Two-photon Rabi model: which of two sectors lies lower

A doublet (σz = ±1, σ₊ = σ₋† = |↑⟩⟨↓|) couples to an untruncated oscillator a. In units of a's quantum,
H = a†a + 2.5σz + 0.2(a² + a†²)(σ₊ + σ₋).
E₁ is the lowest energy among the states that H connects to |0,↓⟩ (no quanta), and E₂ the same for |1,↓⟩. Enclose E₂ − E₁.

Bounds are rounded outwards (lower ones down, upper ones up), and pivots are rounded down. Gaps come from the printed numbers.

First sector. a²σ₊ annihilates |0,↓⟩, and a†²σ₊ and a†²σ₋ alternately generate |0,↓⟩, |2,↑⟩, |4,↓⟩, |6,↑⟩, |8,↓⟩, …. In this chain d(n) = ⟨n|H|n⟩ and β(n) = ⟨n−1|H|n⟩², counting sites from 0.
|4j,↓⟩: d(2j) = 4j − 2.5, β(2j) = 0.04(4j)(4j−1).
|4j+2,↑⟩: d(2j+1) = (4j+2) + 2.5 = 4j + 4.5, β(2j+1) = 0.04(4j+2)(4j+1).
Thus d = −2.5, 4.5, 1.5, 8.5, 5.5, 12.5, 9.5, 16.5, … and β = 0, 0.08, 0.48, 1.2, 2.24, 3.6, 5.28, 7.28, ….

Second sector. a²σ₊ annihilates |1,↓⟩, and a†²σ₊ and a†²σ₋ alternately generate |1,↓⟩, |3,↑⟩, |5,↓⟩, |7,↑⟩, |9,↓⟩, ….
|4j+1,↓⟩: d(2j) = (4j+1) − 2.5 = 4j − 1.5, β(2j) = 0.04(4j+1)(4j).
|4j+3,↑⟩: d(2j+1) = (4j+3) + 2.5 = 4j + 5.5, β(2j+1) = 0.04(4j+3)(4j+2).
Thus d = −1.5, 5.5, 2.5, 9.5, 6.5, 13.5, 10.5, 17.5, … and β = 0, 0.24, 0.8, 1.68, 2.88, 4.4, 6.24, 8.4, ….

In the first sector, ψ = (20, −1) has Σψ² = 401 and Σdψ² = −1000 + 4.5 = −995.5, and the links subtract 2(20√0.08) ≥ 11.31, so ⟨H⟩ ≤ (−995.5 − 11.31)/401 ≤ −2.51. For any weight q > 0, a link can lower the energy by at most qψ(n)² + (β/q)ψ(n−1)², by a completed square. So H ≥ diag R, with R(n) = d(n) − q(n) − β(n+1)/q(n+1) and q(0) = 0. In the second sector, q(2j) = 0.64(4j+1) and q(2j+1) = 0.64(4j+3) give, for n ≥ 1,
R(2j) = 4j − 1.5 − 0.64(4j+1) − 0.0625(4j+2) = 1.19j − 2.265,
R(2j+1) = 4j + 5.5 − 0.64(4j+3) − 0.0625(4j+4) = 1.19j + 3.33.
Beyond site 3, R(n) ≥ R(4) = 0.115 ≥ x = −1.537, so there the pivots of H − x, eliminated inwards by p(n) = d(n) − x − β(n+1)/p(n+1), are at least q(n). From q(4) = 5.76, rounding down:
p(3): 11.037 − 2.88/5.76 → 10.537
p(2): 4.037 − 1.68/10.537 → 3.877
p(1): 7.037 − 0.8/3.877 → 6.83
p(0): 0.037 − 0.24/6.83 → 0.001
All are positive, so E₂ ≥ −1.537 > −2.51 ≥ E₁.

Conversely, for E₂, ψ = (50, −4, 1) has Σψ² = 2517 and Σdψ² = −3750 + 88 + 2.5 = −3659.5, and the links subtract 2(200√0.24 + 4√0.8) ≥ 203.1, so ⟨H⟩ ≤ (−3659.5 − 203.1)/2517 ≤ −1.534. For E₁, q(2j) = 0.8(4j) and q(2j+1) = 0.8(4j+2) give
R(2j) = 4j − 2.5 − 0.8(4j) − 0.05(4j+1) = 0.6j − 2.55,
R(2j+1) = 4j + 4.5 − 0.8(4j+2) − 0.05(4j+3) = 0.6j + 2.75.
Beyond site 3, R(n) ≥ R(4) = −1.35 ≥ x = −2.513, and from q(4) = 6.4:
p(3): 11.013 − 2.24/6.4 → 10.663
p(2): 4.013 − 1.2/10.663 → 3.9
p(1): 7.013 − 0.48/3.9 → 6.889
p(0): 0.013 − 0.08/6.889 → 0.001
Hence 0.973 ≤ E₂ − E₁ ≤ −1.534 + 2.513 = 0.979.

With more digits, and the two gaps' sum relative to the splitting of about 0.976:
last site kept | E₁ | E₂ | both gaps/splitting | decided | time
1 | [−2.51166, −2.51140] | [−1.5354, −1.5341] | 0.0016 | yes | 6 ms
2 | [−2.511622, −2.511607] | [−1.53521, −1.53510] | 1.3e-4 | yes | 7 ms
3 | [−2.51161355, −2.51161335] | [−1.5351457, −1.5351436] | 2.4e-6 | yes | 7 ms
So 0.9764676 ≤ E₂ − E₁ ≤ 0.9764700 from the last row, against 1 without the coupling. The last row's upper states have ⟨a†a⟩ ≈ 0.00358 and ⟨σz⟩ ≈ −0.997, against ⟨a†a⟩ ≈ 1.01 and ⟨σz⟩ ≈ −0.990 (uncertified).

With the couplings scaled by λ:
λ | E₂ − E₁
0.25 | [0.998, 0.999]
0.5 | [0.994, 0.995]
0.75 | [0.986, 0.987]
1 | [0.976, 0.977]
1.25 | [0.962, 0.963]
1.5 | [0.944, 0.945]
2 | [0.894, 0.895]